The Lipkin–Meshkov–Glick model with 10 fermions: bounds from sums of squares

Ten fermions occupy two 10-fold levels a distance 8 apart, in the multiplet of largest quasi-spin. They have the pair-scattering term −(S₊² + S₋²)/2 and a one-body mixing −2.5 S_x. On the 11 states of S = 5, with [S_x, S_y] = iS_z,
H = −S_x² + S_y² − 2.5 S_x + 8 S_z.
Bound the lowest eigenvalue E.

Bounds are rounded outwards (lower ones down, upper ones up). Gaps and percentages come from the printed numbers, unless stated otherwise.

A coherent state along the unit vector n has ⟨S_x²⟩ = 22.5 n_x² + 2.5, so ⟨H⟩ = −22.5 n_x² + 22.5 n_y² − 12.5 n_x + 40 n_z. At n = (√0.5775, 0, −0.65), E ≤ −48.492. At the unrounded minimum the curvatures of ⟨H⟩/S are 8.4809 and 21.293, so harmonic fluctuations would lower its −48.4930 by (√21.293 − √8.4809)²/4, to −49.2174 (uncertified). With m the projection on the unrounded best n, the states m = 4 and 3 lie 14.9 and 28.0 above m = 5, and |⟨5|H|3⟩| ≈ 4.77. Mixing m ≥ 3 gives E ≤ −49.2911, m ≥ 1 gives E ≤ −49.3877 and m ≥ −3 gives E ≤ −49.4128.

Berezin–Lieb. H is an integral over coherent-state projectors, which resolve the identity, of a function found by S_x → 6 n_x and S_x² → 6·6.5 n_x² − 3. So E is at least that function's minimum on the sphere. The function is −39 n_x² + 39 n_y² − 15 n_x + 48 n_z. Adding 47.58 (n² − 1) and completing squares, E ≥ −47.58 − 7.5²/8.58 − 24²/47.58 ≥ −66.242.

Real squares. Adding 1.28 times the Casimir S_x² + S_y² + S_z² = 30 gives H + 38.4 = 0.28 S_x² + 2.28 S_y² + 1.28 S_z² − 2.5 S_x + 8 S_z. Completing each square, E ≥ −38.4 − 1.25²/0.28 − 4²/1.28 ≥ −56.481. Equality would need the sharp values S_x ≈ 4.46, S_y = 0 and S_z = −3.125, against ΔS_y ΔS_z ≥ |⟨S_x⟩|/2 ≈ 2.23.

Complex squares are positive too, and bring in the commutators:
A = 0.143 S_x − 0.18 iS_y − 0.51, A†A = 0.020449 S_x² + 0.0324 S_y² − 0.14586 S_x + 0.02574 S_z + 0.2601,
B = 1.143 S_z − 1.48 iS_y + 3.91, B†B = 2.1904 S_y² + 1.306449 S_z² − 1.69164 S_x + 8.93826 S_z + 15.2881.
With 1.143 times the Casimir,
H + 34.29 = 0.143 S_x² + 2.143 S_y² + 1.143 S_z² − 2.5 S_x + 8 S_z = A†A/0.143 + B†B/1.143 + r S_y² − 0.51²/0.143 − 3.91²/1.143,
where r = 2.143 − 0.18²/0.143 − 1.48²/1.143 ≈ 6.6×10⁻⁵ > 0. So E ≥ −34.29 − 0.51²/0.143 − 3.91²/1.143 ≥ −49.485.

Diagonalization gives E ≤ −49.413156, which is about 0.920 below the best coherent state's −48.4930. Gaps are shares of that 0.920. The ground state's unrounded moments give ⟨A†A/0.143⟩ ≈ 0.035, ⟨B†B/1.143⟩ ≈ 0.036 and ⟨r S_y²⟩ ≈ 9.5×10⁻⁵. The harmonic estimate is too high by 21%. The best sums of squares of polynomials of degree d in the spin give these bounds, beside the (uncertified) moments of their dual solutions. Each row has its own certificate, which isn't printed, so d = 1 can beat the rounded squares above.
d | operators | E ≥ | gap | ⟨S_x²⟩ | ⟨S_y²⟩ | ⟨S_z²⟩ | ⟨S_x⟩ | ⟨S_z⟩ | time
1 | 4 | −49.484075 | 7.7% | 14.66 | 1.37 | 13.97 | 3.54 | −3.42 | 20 ms
2 | 9 | −49.413576 | 0.046% | 14.91 | 1.44 | 13.65 | 3.56 | −3.38 | 50 ms
3 | 16 | −49.413157 | 0.00011% | 14.91 | 1.44 | 13.65 | 3.56 | −3.38 | 0.1 s
exact | – | −49.413157 | – | 14.91 | 1.44 | 13.65 | 3.56 | −3.38 | –

For other spins, with the linear terms multiplied by S/5, the energy, that scale and each method's gap are below. The row S = 5 uses the figures above, and the others unrounded ones.
S | E ≤ | scale | Berezin–Lieb | real squares | d = 1 | d = 2
5/2 | −12.323 | 0.542 | 1672% | 623% | 60% | 0.038%
5 | −49.413 | 0.920 | 1829% | 768% | 7.7% | 0.046%
10 | −198.585 | 1.66 | 1949% | 871% | 3.2% | ≤0.01%
20 | −796.968 | 3.16 | 2008% | 926% | 1.6% | ≤0.01%